A few dressed operators in place of all of T1 and T2: 8 electrons in 6 orbitals of formyl chloride with its C–H bond stretched to 2.10 Å

Formyl chloride (CHClO, SMILES O=CCl), with its C–H bond stretched from 1.10 to 2.10 Å. It lies in the xy plane. Bond lengths in Å: O–C 1.18. We keep 8 electrons in 6 delocalized RHF/6-31G orbitals, named by their main parts, and freeze the other 24. Filled in the mean field: 1 = p(O) + σ(C–H), 2 = πz(O–C) + pz(Cl), 3 = p(O) − σ(C–H), 4 = πz(O–C) − pz(Cl). Empty: 5 = σ*(C–H), 6 = πz*(O–C).

H = Σ h_pq E_pq + ½ Σ (pq|rs)(E_pq E_rs − δ_qr E_ps), where E_pq = a_p†a_q + b_p†b_q, and a and b annihilate up and down electrons. Our bounds are for this finite model, defined by these rounded integrals, with h_pq = h_qp, (pq|rs) = (qp|rs) = (rs|pq) and all others zero. Repulsion integrals under 6 were replaced by their mean field. All energies are in millihartree.
h11 = −3253, h22 = −3237, h33 = −2814, h44 = −2522, h55 = −2349, h66 = −2942, h13 = −331, h15 = −154, h24 = −371, h26 = −66, h35 = 454, h46 = −231
(11|11) = 501, (11|22) = 441, (11|33) = 424, (11|44) = 273, (11|55) = 372, (11|66) = 470, (22|22) = 477, (22|33) = 368, (22|44) = 323, (22|55) = 303, (22|66) = 486, (33|33) = 405, (33|44) = 246, (33|55) = 388, (33|66) = 394, (44|44) = 440, (44|55) = 232, (44|66) = 309, (55|55) = 466, (55|66) = 358, (66|66) = 550
(12|12) = 20, (13|13) = 155, (15|15) = 81, (16|16) = 26, (23|23) = 16, (24|24) = 102, (25|25) = 8, (26|26) = 135, (35|35) = 117, (36|36) = 24, (46|46) = 47, (56|56) = 20
(11|13) = 69, (11|15) = 36, (11|24) = 100, (11|26) = 16, (11|35) = −101, (11|46) = 55, (22|13) = 91, (22|15) = 21, (22|24) = 97, (22|26) = 38, (22|35) = −99, (22|46) = 58, (33|13) = 24, (33|24) = 71, (33|26) = 9, (33|35) = −29, (33|46) = 41, (44|13) = 28, (44|15) = 12, (44|24) = −60, (44|26) = 21, (44|35) = −47, (44|46) = −30, (55|13) = −77, (55|15) = 34, (55|24) = 26, (55|26) = −54, (55|35) = 30, (66|13) = 43, (66|15) = 64, (66|24) = 92, (66|26) = −29, (66|35) = −113, (66|46) = 43
(12|14) = 7, (12|36) = 19, (12|56) = −16, (13|15) = −60, (13|24) = 63, (13|26) = 100, (13|35) = −52, (13|46) = 53, (15|24) = −13, (15|26) = −69, (15|35) = −50, (15|46) = −22, (16|23) = 18, (16|25) = −14, (16|36) = −12, (16|56) = 16, (23|25) = −9, (23|56) = 7, (24|26) = 47, (24|35) = −31, (24|46) = 63, (25|36) = 6, (25|56) = −9, (26|46) = 53, (35|46) = −17, (36|56) = −19

Can we bound the energy E of the lowest singlet to within 0.4 with a few well-chosen sums of cubic operators? The variational 2-RDM (two-electron reduced density matrix) lower bound, or bootstrap, is a semidefinite program. Its unknowns are the one- and two-body moments (expectation values), and it minimizes ⟨H⟩ under conditions that the true state meets. The moments that it finds, the minimizer, need not be those of any state. They can be taken real, and averaged over spin rotations and the changes of orbitals' signs that leave H unchanged. We start with the sum rules ⟨N⟩ = 8, ⟨E_pq N⟩ = 8⟨E_pq⟩ and ⟨S²⟩ = 0, and with ⟨O†O⟩ ≥ 0 for every O that removes two electrons (the P condition), adds two (Q) or moves one (G). The three-index conditions T1 and T2 are large, so we impose them only on a few chosen operators, such as eigenvectors of their matrices at the current minimizer. Each can give a separate inequality, or a row of a small matrix, which covers their combinations too. At each step we try further conditions, shortlist them by their results, and from that list keep the cheapest that meets the target, or else the cheapest that gains at least two thirds as much as the best.

For orbital 1, say, α1 = a1†a1, β1 = b1†b1, α1′ = 1 − α1, n1 = E11, m1 = 2 − n1, S1 is its spin, and z1 and d1 project on zero and double occupation. A configuration lists the number of electrons in each orbital. The upper bound comes from a trial state, here the lowest singlet eigenvector, at −14200.349. Its main configurations, with their weights rounded down, are 222200 89.0%, 220220 3.6%, 202202 1.7%, 121220 1.2%, 112211 1.1%, 212102 0.78%. Numbers are computed in floating point unless they are called proved. Proved bounds are rounded outwards. Unproved energies and gains can be off by 1 in their last digit, as we round them so that they add up. Working uses the printed numbers, an expectation value given without working uses the unrounded moments, and a 0 may be a small number rounded.

Step 1. P, Q and G give −14205.508, which leaves a gap of 5.159. We show a few of the moments, rounded, in units of 10⁻⁴. We mostly pick ones that differ a lot from the trial state's, or that a test below depends on.
moment | meaning | trial state | minimizer
z3 | orbital 3 empty | 376 | 424
m3n6 | holes in orbital 3 times electrons in πz*(O–C) | 111 | 390
n5n6 | electrons in σ*(C–H) times electrons in πz*(O–C) | 311 | 665
S1·S2 | spin correlation of orbital 1 and orbital 2 | −54 | −99
E62² | a pair from orbital 2 to πz*(O–C) | −2634 | −2757
E32E65 | electrons from orbital 2 to orbital 3 and from σ*(C–H) to πz*(O–C) | −283 | −450
E61E52 | electrons from orbital 1 to πz*(O–C) and from orbital 2 to σ*(C–H) | −105 | 205
Against the trial state, the minimizer changes the terms of H that move no electrons by +8.52. Among the others, it saves most on moving two electrons from orbitals 1 and 2 to σ*(C–H) and πz*(O–C) (−3.86), then a pair from orbital 2 to πz*(O–C) (−1.65), then an electron from orbital 1 to orbital 3 (−1.52).
With K = n5 + n6 electrons excited, ⟨K(K − 1)⟩/⟨K⟩ would be 1 for double excitations alone. It is 1.09 in the trial state and 1.40 in the minimizer, whose excitations come in larger bunches.

Erdahl's T1 condition is ⟨O†O + OO†⟩ ≥ 0 for any sum O of products of three annihilators. The three-body terms cancel. T2 is like T1, but for products of a creator followed by two annihilators.
We count one eigenvector for each spin multiplet, and mark the quartets with a star. T1's lowest eigenvalues are −105, −90, −84, −68, −67, −51, −40, −31. T2's lowest eigenvalues are −174, −164, −151, −142, −135, −125, −115, −112. The lowest eigenvector of T2 begins 0.36 a6†b6a6 − 0.36 a6†b5a3 − 0.27 a3†b6a3 + 0.24 a3†a6b3 − 0.23 a5†b6a5. These terms carry 44% of its weight, and on their own give ⟨O†O + OO†⟩ = 730, so the small terms are what makes it negative.

To find the numbered tests, we scan thousands of simple three-index inequalities at the minimizer, and pick a few that it breaks, favouring short ones with a large estimated gain.

(1) This tests the amplitude for moving an electron from orbital 1 to orbital 3 with the T2 operators u = b3†a3a5, v = b3†a1a5 and w = b2†a3a6, writing (u,v) for ⟨u†v + vu†⟩.
(u,u) = ⟨α3β3′α5 + α3′β3α5′⟩ = ⟨½ m3 − z3 + ⅔ S3·S5⟩ = ½(1018) − 424 + ⅔(−38) ≈ 60
(v,v) = ⟨α1β3′α5 + α1′β3α5′⟩ = ⟨½ m1 − ¼ m1m3 − ¼ m1n5 + ¼ m3n5 + ⅓ S1·S3 + ⅓ S1·S5 + ⅓ S3·S5⟩ = ½(489) − ¼(248) − ¼(852) + ¼(1975) + ⅓(−97) + ⅓(−80) + ⅓(−38) ≈ 392
(w,w) = ⟨β2′α3α6 + β2α3′α6′⟩ = ⟨½ m3 − ¼ m2m3 + ¼ m2n6 − ¼ m3n6 + ⅓ S2·S3 + ⅓ S2·S6 + ⅓ S3·S6⟩ = ½(1018) − ¼(186) + ¼(1293) − ¼(390) + ⅓(18) + ⅓(−79) + ⅓(−15) ≈ 663
(u,v) = ⟨−a3†a1 + a3†a1β3′ + a3†a1α5⟩ = ⟨−½ E31 + ½ m3E31 + ⅙ E31n5 − ⅙ E51E35⟩ = −½(429) + ½(321) + ⅙(891) − ⅙(−382) ≈ 158
(u,w) = ⟨−a6†b3†b2a5⟩ = ⟨−⅓ E32E65 − ⅙ E62E35⟩ = −⅓(−450) − ⅙(−20) ≈ 153
(v,w) = 0
For O = 5u − 2v − w, (O,O) = 25(60) + 4(392) + 663 − 20(158) − 10(153) + 4(0) = −959, which is impossible. The trial state gives 446. Mixing in 959/1405 ≈ 68% of the trial state would repair it, so alone it can close at most that much of the gap.

T2′ extends T2 by letting each of its two squares add its own single annihilators, on any of the same orbitals, to O. Three sets in braces give the orbitals for each of O's three factors. Eigenvectors halfway to the trial state are taken at the mean of its moments and the minimizer's. Hastings's perturbative operators are [T, a_p] for empty p and [T†, a_p] for filled p, where T = ½ Σ (pi|qj) E_pi E_qj/(ε_i + ε_j − ε_p − ε_q), over filled i, j and empty p, q, has the double excitations of first-order perturbation theory, and ε is the diagonal of the Fock matrix.
A condition's cost is its number of Lagrange multipliers: one for an equation or inequality, and r(r + 1)/2 for each spin block with r rows, which makes 2034 for P, Q and G. Its gain is the rise in the bound when we add it and solve again.
To search for good orbitals for a type of condition, we estimate the gains of many choices, solve with up to three of the most promising, and list the best. Other candidates may just take the orbitals of a numbered test. In all we solve with 14 conditions, and list 12.
condition | cost | gain
lowest T1 eigenvector | 1 | 1.105
(1) alone | 1 | 0.400
6 lowest T1 eigenvectors as separate inequalities | 6 | 1.774
6 lowest T2 eigenvectors as separate inequalities | 6 | 1.830
6 lowest T1 eigenvectors as one matrix | 21 | 1.890
6 lowest T1 eigenvectors halfway to the trial state as one matrix | 21 | 2.249
6 lowest T2 eigenvectors as one matrix | 21 | 1.886
6 lowest T2 eigenvectors halfway to the trial state as one matrix | 21 | 2.309
12 lowest T2 eigenvectors as one matrix | 67 | 2.116
T2 on {2,6}†{1,5}{3,5} | 126 | 0.962
T2′ on the commutators [H, a_p] | 171 | 0.000
T2′ on the perturbative operators | 171 | 0.071
We keep the 6 lowest T2 eigenvectors as separate inequalities, and the gap falls to 3.329.

Step 2.
moment | meaning | trial state | minimizer
m1n5 | holes in orbital 1 times electrons in σ*(C–H) | 651 | 756
m3n5 | holes in orbital 3 times electrons in σ*(C–H) | 1860 | 1898
m3n6 | holes in orbital 3 times electrons in πz*(O–C) | 111 | 225
n5n6 | electrons in σ*(C–H) times electrons in πz*(O–C) | 311 | 467
E51² | a pair from orbital 1 to σ*(C–H) | −1335 | −1580

T1's lowest eigenvalues are −42, −39, −27, −24, −24, −15, −14, −8.4. T2's lowest eigenvalues are −73, −71, −65, −56, −52, −50, −46, −45. The lowest eigenvector of T2 begins 0.43 a5†b6a2 + 0.40 b5†b6b2 − 0.23 b3†b6b2 + 0.21 b5†b6b4 + 0.21 a5†b6a4. These terms carry 49% of its weight, and on their own give ⟨O†O + OO†⟩ = 5.

(2) This tests the amplitude for moving a pair from orbital 3 to σ*(C–H) with the T1 operators u = a1a5b5, v = a3a5b5 and w = a1a3b3.
(u,u) = ⟨α1α5β5 + α1′α5′β5′⟩ = ⟨½ m1 + d5 − ½ m1n5⟩ = 427
(v,v) = ⟨α3α5β5 + α3′α5′β5′⟩ = ⟨½ m3 + d5 − ½ m3n5⟩ = 129
(w,w) = ⟨α1α3β3 + α1′α3′β3′⟩ = ⟨1 − ½ m1 − m3 + z3 + ½ m1m3⟩ = 9285
(u,v) = ⟨−a3†a1 + a3†a1α5 + a3†a1β5⟩ = ⟨−½ E31 + ½ E31n5⟩ = 224
(u,w) = ⟨a5†b5†b3a3⟩ = ⟨½ E53²⟩ = −1880
(v,w) = ⟨−a5†b5†b3a1⟩ = ⟨−½ E51E53⟩ = −764
For O = 8u − 7v + w, (O,O) = 64(427) + 49(129) + 9285 − 112(224) + 16(−1880) − 14(−764) = −1538, which is impossible. The trial state gives 2241.

We solve with 12 conditions, and list 10.
condition | cost | gain
6 lowest T1 eigenvectors as separate inequalities | 6 | 0.399
6 lowest T2 eigenvectors as separate inequalities | 6 | 0.560
(2) with any coefficients | 6 | 0.046
11 lowest T1 eigenvectors as separate inequalities | 11 | 0.412
6 lowest T1 eigenvectors as one matrix | 21 | 0.496
6 lowest T1 eigenvectors halfway to the trial state as one matrix | 21 | 0.560
6 lowest T2 eigenvectors as one matrix | 21 | 0.604
6 lowest T2 eigenvectors halfway to the trial state as one matrix | 21 | 0.782
T2 on {3,5}†{6}{2,4} | 46 | 0.064
6 lowest T2 eigenvectors in one matrix with those kept | 78 | 0.843
We keep the 6 lowest T2 eigenvectors halfway to the trial state as one matrix, and the gap falls to 2.547.

Step 3.
moment | meaning | trial state | minimizer
n5 | electrons in σ*(C–H) | 1362 | 1400
n6 | electrons in πz*(O–C) | 847 | 892
S1·S3 | spin correlation of orbital 1 and orbital 3 | −113 | −98
E51² | a pair from orbital 1 to σ*(C–H) | −1335 | −1495
E51E62 | electrons from orbital 1 to σ*(C–H) and from orbital 2 to πz*(O–C) | 1817 | 1920

T1's lowest eigenvalues are −27, −27, −20, −18, −14, −11, −4.7, −2.6. T2's lowest eigenvalues are −49, −37, −36, −33*, −31, −29, −28*, −25. The lowest eigenvector of T2 begins 0.45 a6†a5b3 + 0.34 a6†b6a6 − 0.28 a5†b6a5 − 0.26 a6†b5a3 − 0.24 a6†a5b1. These terms carry 52% of its weight, and on their own give ⟨O†O + OO†⟩ = 128.

Braces limit O to some orbitals.
We solve with 11 conditions, and list 10.
condition | cost | gain
6 lowest T1 eigenvectors as separate inequalities | 6 | 0.521
6 lowest T2 eigenvectors as separate inequalities | 6 | 0.794
6 lowest T2 eigenvectors halfway to the trial state as one matrix | 13 | 0.889
6 lowest T2 eigenvectors as one matrix | 16 | 0.839
6 lowest T1 eigenvectors as one matrix | 21 | 0.602
6 lowest T1 eigenvectors halfway to the trial state as one matrix | 21 | 0.745
T1 on {1,3,5} | 37 | 0.047
10 lowest T1 eigenvectors as one matrix | 55 | 0.777
6 lowest T2 eigenvectors in one matrix with those kept | 154 | 0.948
T2′ on the perturbative operators | 171 | 0.000
We keep the 6 lowest T2 eigenvectors as separate inequalities, and the gap falls to 1.753.

Step 4.
moment | meaning | trial state | minimizer
m1 | holes in orbital 1 | 415 | 445
n6 | electrons in πz*(O–C) | 847 | 896
S5·S6 | spin correlation of σ*(C–H) and πz*(O–C) | −55 | −68
E62² | a pair from orbital 2 to πz*(O–C) | −2634 | −2691
E51E62 | electrons from orbital 1 to σ*(C–H) and from orbital 2 to πz*(O–C) | 1817 | 1942
Against the trial state, the minimizer changes the terms of H that move no electrons by +3.35. Among the others, it saves most on moving two electrons from orbitals 1 and 2 to σ*(C–H) and πz*(O–C) (−1.80), then a pair from orbital 2 to πz*(O–C) (−0.77), then a pair from orbital 1 to σ*(C–H) (−0.74).

T1's lowest eigenvalues are −16, −14, −13, −12, −6.8, −3.4, −0.6, −0.4. T2's lowest eigenvalues are −23, −23, −22, −21, −19, −19*, −17, −16.

condition | cost | gain
lowest T1 eigenvector | 1 | 0.102
6 lowest T1 eigenvectors as separate inequalities | 6 | 0.153
6 lowest T2 eigenvectors as separate inequalities | 6 | 0.149
8 lowest T1 eigenvectors as separate inequalities | 8 | 0.155
6 lowest T2 eigenvectors as one matrix | 16 | 0.154
6 lowest T1 eigenvectors as one matrix | 21 | 0.202
12 lowest T2 eigenvectors as one matrix | 58 | 0.345
6 lowest T2 eigenvectors in one matrix with those kept | 256 | 0.347
We keep the 12 lowest T2 eigenvectors as one matrix, and the gap falls to 1.408.

Step 5.
moment | meaning | trial state | minimizer
m3 | holes in orbital 3 | 967 | 1004
z3 | orbital 3 empty | 376 | 400
S2·S3 | spin correlation of orbital 2 and orbital 3 | −2 | 4
E53² | a pair from orbital 3 to σ*(C–H) | −3699 | −3792
E62² | a pair from orbital 2 to πz*(O–C) | −2634 | −2712

T1's lowest eigenvalues are −7.6, −7.1, −5.7, −2.8, −1.9, −1.6. T2's lowest eigenvalues are −15, −14, −13, −12, −11, −11, −10, −10*. The lowest eigenvector of T2 begins 0.35 b4†b6b2 + 0.24 b2†b6b2 − 0.22 b5†b6b1 + 0.21 a1†a5b2 − 0.21 b1†b6b1. These terms carry 32% of its weight, and on their own give ⟨O†O + OO†⟩ = 92.

condition | cost | gain
lowest T1 eigenvector | 1 | 0.042
6 lowest T1 eigenvectors as separate inequalities | 6 | 0.080
6 lowest T2 eigenvectors as separate inequalities | 6 | 0.133
6 lowest T1 eigenvectors as one matrix | 21 | 0.099
6 lowest T2 eigenvectors as one matrix | 21 | 0.156
T1 on {1,3,5} | 37 | 0.001
12 lowest T2 eigenvectors as one matrix | 58 | 0.181
6 lowest T2 eigenvectors in one matrix with those kept | 567 | 0.512
We keep the 6 lowest T2 eigenvectors in one matrix with those kept, and the gap falls to 0.896.

Step 6.
moment | meaning | trial state | minimizer
n6 | electrons in πz*(O–C) | 847 | 872
S1·S2 | spin correlation of orbital 1 and orbital 2 | −54 | −60
S2·S6 | spin correlation of orbital 2 and πz*(O–C) | −87 | −80
E53² | a pair from orbital 3 to σ*(C–H) | −3699 | −3746
E62² | a pair from orbital 2 to πz*(O–C) | −2634 | −2698

T1's lowest eigenvalues are −4.0, −3.5, −2.6, −1.2. T2's lowest eigenvalues are −7.1, −6.4, −6.4, −5.9, −5.2, −4.9, −4.6, −4.4. The lowest eigenvector of T2 begins 0.48 a3†a5b3 + 0.31 a5†b5a5 − 0.31 a1†a5b3 − 0.28 a3†a5b1 − 0.26 b1†b5b3. These terms carry 57% of its weight, and on their own give ⟨O†O + OO†⟩ = 68.

condition | cost | gain
lowest T2 eigenvector | 1 | 0.057
4 lowest T1 eigenvectors as separate inequalities | 4 | 0.044
3 lowest T1 eigenvectors halfway to the trial state as one matrix | 6 | 0.049
6 lowest T2 eigenvectors as separate inequalities | 6 | 0.116
4 lowest T1 eigenvectors as one matrix | 10 | 0.044
6 lowest T2 eigenvectors as one matrix | 21 | 0.151
6 lowest T2 eigenvectors in one matrix with those kept | 786 | 0.232
We keep the 6 lowest T2 eigenvectors in one matrix with those kept, and the gap falls to 0.664.

We stop here, at our limit of six steps.

These six additions cost 1444, and fall short of the target. Leaving out each addition in turn would lose 0.000, 0.000, 0.000, 0.000, 0.000 and 0.232. For comparison, P, Q and G would leave 1.827 with all of T1 at a cost of 2695, or 0.115 with all of T2′ at a cost of 30201.

For the conditions that we kept, the Lagrange multipliers write H as a constant plus terms with nonnegative expectation values (a sum-of-squares certificate, too long to print). Rounding them and the trial state, checking in exact arithmetic and rounding the result outwards proves −14201.014 ≤ E ≤ −14200.349.
Evaluating the certificate in the trial state shows where the remaining gap is, rounded so as to add up: 0.112 in Q, 0.233 in G, 0.047 in step 5's addition and 0.272 in step 6's addition. The other conditions have under 0.001 each.